Gap between bands −2 and −1 in the continuum model of graphene twisted by 1°, with a 50 meV bias

Write wave vectors in the basis of two unit moiré reciprocal vectors, the second 60° anticlockwise of the first, so that G has integer entries and K = (1/3, 1/3). In one valley and in meV, layer 1 has 300 σ·p + 25 with p = k + G + K, and layer 2 has 300 σ·p − 25 with p = k + G − K. Tunnelling from 2 to 1 is T = Σ (70 + 120 σ·n) exp(iq·r), over q = (−1/3, −1/3), (2/3, −1/3), (−1/3, 2/3), where n is q's direction turned anticlockwise by 90°. Number the bands in order as …, −1, 1, …, continuing from the bare cones. Bound Δ = min E₋₁(k) − max E₋₂(k).

Bounds, including those on ‖W‖ and |k| below, are rounded outwards (lower ones down, upper ones up). Percentages and bounds on Δ come from the printed numbers.

T is 70 times one sum of three phases on its diagonal, and 120 times two others off it, and the three sums' squared sizes add up to 9. So W, which is all of H but the kinetic term, has ‖W‖ ≤ 3√(70² + 120²) + 25 ≤ 442.

H has no lowest level, so a truncated matrix A gives no bound by itself. In the window |E| < 110, and for |k| ≤ 0.578, an omitted wave keeps a margin d = 300(|G ± K| − 0.578) − 442 − 110. If every d is positive, the omitted block of H − E has an inverse between ±1/d, even while W is being switched on. So by the Schur complement, with N states kept, bands −2 and −1 lie between levels N/2 − 1 and N/2 of A − R and the same levels of A + R, where R = Σ W|p⟩⟨p|W/d over the omitted states. A bound counts only if it falls inside the window. Where a coarse search puts the edges:

states | least d | E₋₂ at (1/12, −1/12), in A | certified | E₋₁ at Γ, in A | certified
24 | 300(√(7/3) − 0.578) − 552 ≈ −267 | −34.12 | no bound | −23.29 | no bound
48 | 300(√(13/3) − 0.578) − 552 ≈ −101 | −32.67 | no bound | −22.42 | no bound
108 | 300(√(25/3) − 0.578) − 552 ≈ 141 | −32.72 | [−32.81, −32.63] | −21.96 | [−22.08, −21.85]
168 | 300(√(37/3) − 0.578) − 552 ≈ 328 | −32.724 | [−32.726, −32.723] | −21.962 | [−21.963, −21.960]

In A, E₋₂ is too low with 24 states and too high with 48 states, and E₋₁ is too low with 24 or 48 states. Threefold rotations leave 1/3 of the zone, a polygon with corners Γ = (0, 0), M′ = (1/2, −1/2), M = (0, 1/2), K′ = (2/3, −1/3) and K = (1/3, 1/3).

k | bare cones | E₋₂ | E₋₁
Γ | −173, −173 | [−35.2, −35.1] | [−22.0, −21.9]
M′ | −87, −87 | [−87.8, −87.7] | [−5.5, −5.4]
K | −173, 0 | [−81.3, −81.2] | [1.7, 1.8]
K′ | −173, 0 | [−92.9, −92.8] | [−1.8, −1.7]

A is affine in k. On a triangle, the top Ritz value of A + R in the centre's states up to band −2 is convex, and so greatest at a corner. Six triangles give E₋₂ ≤ −5.7:

corners | top Ritz value there
Γ, M, (1/6, 1/6) | −5.7, −80.8, −59.1
Γ, (1/4, −1/4), (1/3, −1/6) | −17.2, −44.1, −56.6
Γ, K′, K | −12.6, −72.5, −61.0
(1/6, 1/6), M, K | −59.0, −81.5, −76.3
(1/4, −1/4), M′, (1/3, −1/6) | −49.0, −85.4, −53.1
(1/3, −1/6), M′, K′ | −57.1, −83.5, −88.1

For E₋₁, add to A − R a large multiple of the projector on the centre's states up to band −2. By its rank, the least eigenvalue is still at most the level that bounds E₋₁. That is concave, and so least at a corner. Six triangles give E₋₁ ≥ −33.7:

corners | least eigenvalue there
Γ, M, (1/6, 1/6) | −32.7, −18.5, −7.1
Γ, (1/3, −1/6), K | −33.7, −13.7, −20.7
Γ, M′, (1/3, −1/6) | −32.2, −17.1, −11.1
(1/6, 1/6), M, K | −8.6, −13.4, −2.9
(1/3, −1/6), M′, K′ | −11.5, −13.8, −6.8
(1/3, −1/6), K′, K | −11.3, −17.1, −23.3

Conversely, E₋₂ ≥ −32.498 at about (0.072, −0.065), found by the bisection below, and E₋₁ ≤ −21.960 at Γ, so Δ ≤ 10.538. The slack is the distance to that, as a share of its size. Now bisect the worst cell repeatedly, each half keeping its parent's bound if that is better.

triangles | max E₋₂ ≤ | min E₋₁ ≥ | Δ ≥ | slack | time
6 + 6 | −5.7 | −33.7 | −28.0 | 366% | 0.6 s
24 + 24 | −31.9 | −23.7 | 8.2 | 22% | 2.8 s
100 + 100 | −32.490 | −21.963 | 10.527 | 0.10% | 11 s

So 10.527 ≤ Δ ≤ 10.538 meV. Discarding the cells whose bounds rule them out puts the maximum within 0.028 of (0.072, −0.065) and the minimum within 0.0046 of Γ, up to symmetry, so the gap is indirect.